Grand potential of free fermions on the face-centred cubic lattice at T = 1

The infinite face-centred cubic lattice has a site at each integer (r₁,r₂,r₃). Bonds join sites that differ by (1,0,0), (0,1,0), (0,0,1), (1,−1,0), (1,0,−1) or (0,1,−1). Spinless fermions hop with the one-particle matrix h, whose elements are −1 on every bond, with site energies −1 measured from the chemical potential. With Boltzmann's constant 1, bound W = −1/2 − T ln 2 − Ω, where Ω is the grand potential per site.

Bounds are rounded outwards (lower ones down, upper ones up), and the gaps between them come from the printed numbers.

Over h's eigenvalues ε, Ω = ⟨ε⟩/2 − T⟨ln 2cosh(ε/2T)⟩. So W is the mean of g(x) = ln cosh((1/2)√x) over the spectrum of x = h². As a sum of T ln(1 + x/ν²) over Matsubara frequencies ν, g has derivatives of alternating sign. The largest absolute row sum of h is 13, so x ≤ 169.

Summing the squares in a row of hᵏ gives the diagonal of h²ᵏ.
h²: 13×1² = 13; h⁴: 13² + 12×6² + 6×4² + 24×2² + 12×1² = 805; h⁶: 85² + 12×60² + 6×36² + 24×24² + 12×15² + 24×9² + 8×6² + 48×3² + 12×1² = 77401.

For k = 0, 1, …, the moments mₖ = ⟨xᵏ⟩ begin 1, 13, 805, 77401, 8729365, 1073320753, 139528771009, 18861111796645. The means of (169 − x)xᵏ begin 156, 1392, 58644, 4351404, 401941932, 41862436248.

A Gauss, Radau or Lobatto rule replaces the spectrum by a few weighted nodes with the same moments up to order K, fixing none, one or both ends of x's range as nodes. The others are the roots of a polynomial that is orthogonal under the weight which vanishes at those ends. The rule integrates a Hermite interpolant of g, whose remainder has one sign, so rules with a node at 0 give lower bounds and the others upper bounds.
K = 1: Lobatto gives (12/13) g(0) + (1/13) g(169), so W ≥ 0.446.
   Gauss gives g(13), so W ≤ 1.137.
K = 2: Radau gives (636/805) g(0) + (169/805) g(805/13), so W ≥ 0.680.
   Radau gives 0.9745 g(116/13) + (53/2081) g(169) ≈ 0.828 + 0.148, so W ≤ 0.976.
K = 3: Lobatto gives 0.7276 g(0) + 0.26043 g(4887/116) + 0.01200 g(169) ≈ 0 + 0.6651 + 0.0697, so W ≥ 0.734.
   Gauss, from the roots of 53x² − 5578x + 29849, gives 0.9218 g(5.655) + 0.07819 g(99.59) ≈ 0.539 + 0.336, so W ≤ 0.875.
K = 4: Radau, from the roots of 29849x² − 4264495x + 86352002, gives 0.636256 g(0) + 0.319969 g(24.425) + 0.0437748 g(118.44) ≈ 0 + 0.571 + 0.208, so W ≥ 0.779.
   Radau, from the roots of 50075x² − 4147129x + 18180803, gives 0.8939 g(4.644) + 0.09995 g(78.17) + 0.006125 g(169) ≈ 0.4416 + 0.3726 + 0.0356, so W ≤ 0.850.

Gaps are relative to the last row's midpoint, W ≈ 0.817, and some odd K are skipped.
K | W ≥ | W ≤ | gap/W
5 | 0.795 | 0.833 | 4.7%
6 | 0.806 | 0.827 | 2.6%
7 | 0.811 | 0.823 | 1.5%
8 | 0.8140 | 0.8203 | 0.77%
10 | 0.8161 | 0.8182 | 0.26%
12 | 0.81670 | 0.81736 | 0.081%
14 | 0.81689 | 0.81712 | 0.028%
These rules and 14 exact moments took 0.2 s. The high-temperature series begins with about 1.625 − 4.193 + 26.88 − 230.0 ≈ −205.7, with growing terms. Over a range of T, K = 8 gives:
T | W ≥ | W ≤
4 | 0.358194 | 0.358195
2 | 0.58091 | 0.58102
1 | 0.8140 | 0.8203
1/2 | 0.993 | 1.040
1/4 | 1.094 | 1.198

Now reverse the hopping's sign on the (0,0,1) bonds.
h²: 13×1² = 13; h⁴: 13² + 2×6² + 2×4² + 34×2² + 12×1² = 421; h⁶: 37² + 10×36² + 2×15² + 16×12² + 10×9² + 8×6² + 72×3² + 12×1² = 18841.
The moments become 1, 13, 421, 18841, 998677, 58608433, …, first differing at m₂. With the same K for both models, it takes K = 3 to prove that this lowers Ω, by W ≥ 0.884 against the old bound, W ≤ 0.875.